An electron in a nanocrystal of cubic symmetry with 32 facets

In nm, the crystal is cut out by x + y + z ≤ 6 and 2x + y ≤ 7, with their images under every permutation and sign change of x, y and z. Bound the lowest eigenvalue λ of the continuum −∇² with hard walls, and the confinement energy 38.1λ/m meV for an effective mass of m = 0.1 electron masses.

Bounds are rounded outwards (lower ones down, upper ones up). Gaps, percentages and energies in meV come from the printed bounds.

facet | copies | corners | area | distance from (0, 0, 0) | copies×area/distance
x + y + z = 6 | 8 | (8/3, 5/3, 5/3), (7/3, 7/3, 4/3), (5/3, 8/3, 5/3), (4/3, 7/3, 7/3), (5/3, 5/3, 8/3), (7/3, 4/3, 7/3) | √3 | 2√3 | 4
2x + y = 7 | 24 | (8/3, 5/3, −5/3), (7/3, 7/3, −4/3), (7/3, 7/3, 4/3), (8/3, 5/3, 5/3), (7/2, 0, 0) | 43√5/18 | 7√5/5 | 860/21

The volume is 16 + 1204/9 = 1348/9, and a ball of that volume has a lower level (Faber–Krahn), so λ ≥ 0.9093. A trial state that is constant on scaled copies of the surface gives λ ≤ π²Σ(area/distance)/(3×volume) ≈ π²×44.952/(3×149.78), at most 0.9874.

The section at height z or −z has the area S = 98/3 − 2z² for 0 ≤ z ≤ 4/3, 22 + 16z − 8z² for 4/3 ≤ z ≤ 5/3, 47 − 14z + z² for 5/3 ≤ z ≤ 7/3, 68 − 16z − 2z² for 7/3 ≤ z ≤ 8/3 and 196 − 112z + 16z² for 8/3 ≤ z ≤ 7/2. By Faber–Krahn in the plane it costs at least V = (2.4048255…)²π/S, so the lowest level of −f″ + Vf is a lower bound. With each slab's least V, integrate −f″ + Vf = 0.841f downwards from f(7/2) = 0:

down to z | largest S | V ≥ | −f′/f
3.4 | 0.1600 | 113 | 13.5
3.2 | 1.440 | 12.6 | 4.65
3 | 4.000 | 4.54 | 2.84
2.8 | 7.840 | 2.31 | 2.01
2.6 | 12.88 | 1.41 | 1.52
2.4 | 18.08 | 1.00 | 1.19
2.2 | 21.04 | 0.863 | 0.964
2 | 23.00 | 0.789 | 0.799
1.8 | 25.04 | 0.725 | 0.669
1.6 | 27.12 | 0.669 | 0.559
1.4 | 28.72 | 0.632 | 0.465
1.2 | 29.79 | 0.609 | 0.383
1 | 30.67 | 0.592 | 0.309
0.8 | 31.39 | 0.578 | 0.242
0.6 | 31.95 | 0.568 | 0.178
0.4 | 32.35 | 0.561 | 0.118
0.2 | 32.59 | 0.557 | 0.059
0 | 32.67 | 0.556 | 0.0020

With no node and f still growing at the middle, λ ≥ 0.841. Among states even under x → −x, y → −y and z → −z, Liu's Crouzeix–Raviart bound (11892 faces) puts the first two levels above 0.885 and 2.74. Given the second, Lehmann–Goerisch turns each Ritz upper bound into a lower one, here with polynomials on 120 tetrahedra:

degree | functions | lower | upper | gap/upper | time
2 | 154 | 0.919 | 0.938 | 2.0% | 20 ms
3 | 522 | 0.9252 | 0.9264 | 0.13% | 50 ms
4 | 1244 | 0.92557 | 0.92585 | 0.030% | 0.1 s
6 | 4230 | 0.925672 | 0.925716 | 0.0048% | 0.7 s

With 0.925672 ≤ λ ≤ 0.925716, the energy is 352.681 to 352.698 meV, of which Faber–Krahn proves 98% and the slices 91%. The lowest level that is odd under x → −x lies in [1.89014, 1.89094], by the same method, so it is 367.44 to 367.77 meV higher.